An electron in a hexagonal nanocrystal with 19 facets

In nm, the crystal is cut out by z ≥ −3, x ≤ 3, x − z ≤ 5 and x + z ≤ 5, with their images under rotations by 60° about z. Bound the lowest eigenvalue λ of the continuum −∇² with hard walls, and the confinement energy 38.1λ/m meV for an effective mass of m = 0.13 electron masses.

Bounds are rounded outwards (lower ones down, upper ones up). Gaps, percentages and energies in meV come from the printed bounds.

facet | copies | corners | area | distance from (0, 0, 0) | copies×area/distance
z = −3 | 1 | (−2, −2√3/3, −3), (0, −4√3/3, −3), (2, −2√3/3, −3), (2, 2√3/3, −3), (0, 4√3/3, −3), (−2, 2√3/3, −3) | 8√3 | 3 | 8√3/3
x = 3 | 6 | (3, −√3, −2), (3, √3, −2), (3, √3, 2), (3, −√3, 2) | 8√3 | 3 | 16√3
x − z = 5 | 6 | (2, −2√3/3, −3), (2, 2√3/3, −3), (3, √3, −2), (3, −√3, −2) | 5√6/3 | 5√2/2 | 4√3
x + z = 5 | 6 | (3, −√3, 2), (3, √3, 2), (0, 0, 5) | 3√6 | 5√2/2 | 36√3/5

The volume is 8√3 + 48√3 + 50√3/3 + 30√3 = 308√3/3, and a ball of that volume has a lower level (Faber–Krahn), so λ ≥ 0.8110. A trial state that is constant on scaled copies of the surface gives λ ≤ π²Σ(area/distance)/(3×volume) ≈ π²×51.731/(3×177.82), at most 0.9571.

The section at height z has the area S = 50√3 + 20√3 z + 2√3 z² for −3 ≤ z ≤ −2, 18√3 for −2 ≤ z ≤ 2 and 50√3 − 20√3 z + 2√3 z² for 2 ≤ z ≤ 5. By Faber–Krahn in the plane it costs at least V = (2.4048255…)²π/S, so the lowest level of −f″ + Vf is a lower bound. With each slab's least V, integrate −f″ + Vf = 0.796f downwards from f(5) = 0:

down to z | largest S | V ≥ | −f′/f
4.5 | 0.8660 | 20.9 | 4.59
4 | 3.464 | 5.24 | 2.31
3.5 | 7.794 | 2.33 | 1.48
3 | 13.86 | 1.31 | 1.01
2.5 | 21.65 | 0.839 | 0.685
2 | 31.18 | 0.582 | 0.427
1.5 | 31.18 | 0.582 | 0.262
1 | 31.18 | 0.582 | 0.135
0.5 | 31.18 | 0.582 | 0.024
0 | 31.18 | 0.582 | −0.084
−0.5 | 31.18 | 0.582 | −0.201
−1 | 31.18 | 0.582 | −0.346
−1.5 | 31.18 | 0.582 | −0.552
−2 | 31.18 | 0.582 | −0.919
−2.5 | 31.18 | 0.582 | −1.93
−3 | 21.65 | 0.839 | −52

With no node, λ ≥ 0.796. Among states even under x → −x and y → −y, Liu's Crouzeix–Raviart bound (11957 faces) puts the first two levels above 0.792 and 1.39. Given the second, Lehmann–Goerisch turns each Ritz upper bound into a lower one, here with polynomials on 56 tetrahedra:

degree | functions | lower | upper | gap/upper | time
2 | 65 | 0.818 | 0.879 | 6.9% | 20 ms
3 | 230 | 0.8532 | 0.8555 | 0.27% | 40 ms
4 | 558 | 0.85434 | 0.85492 | 0.068% | 90 ms
6 | 1927 | 0.854676 | 0.854759 | 0.0097% | 0.4 s

With 0.854676 ≤ λ ≤ 0.854759, the energy is 250.485 to 250.511 meV, of which Faber–Krahn proves 95% and the slices 93%. The lowest level that is odd under x → −x lies in [1.8030, 1.8071], by the same method, so it is 277.9 to 279.2 meV higher.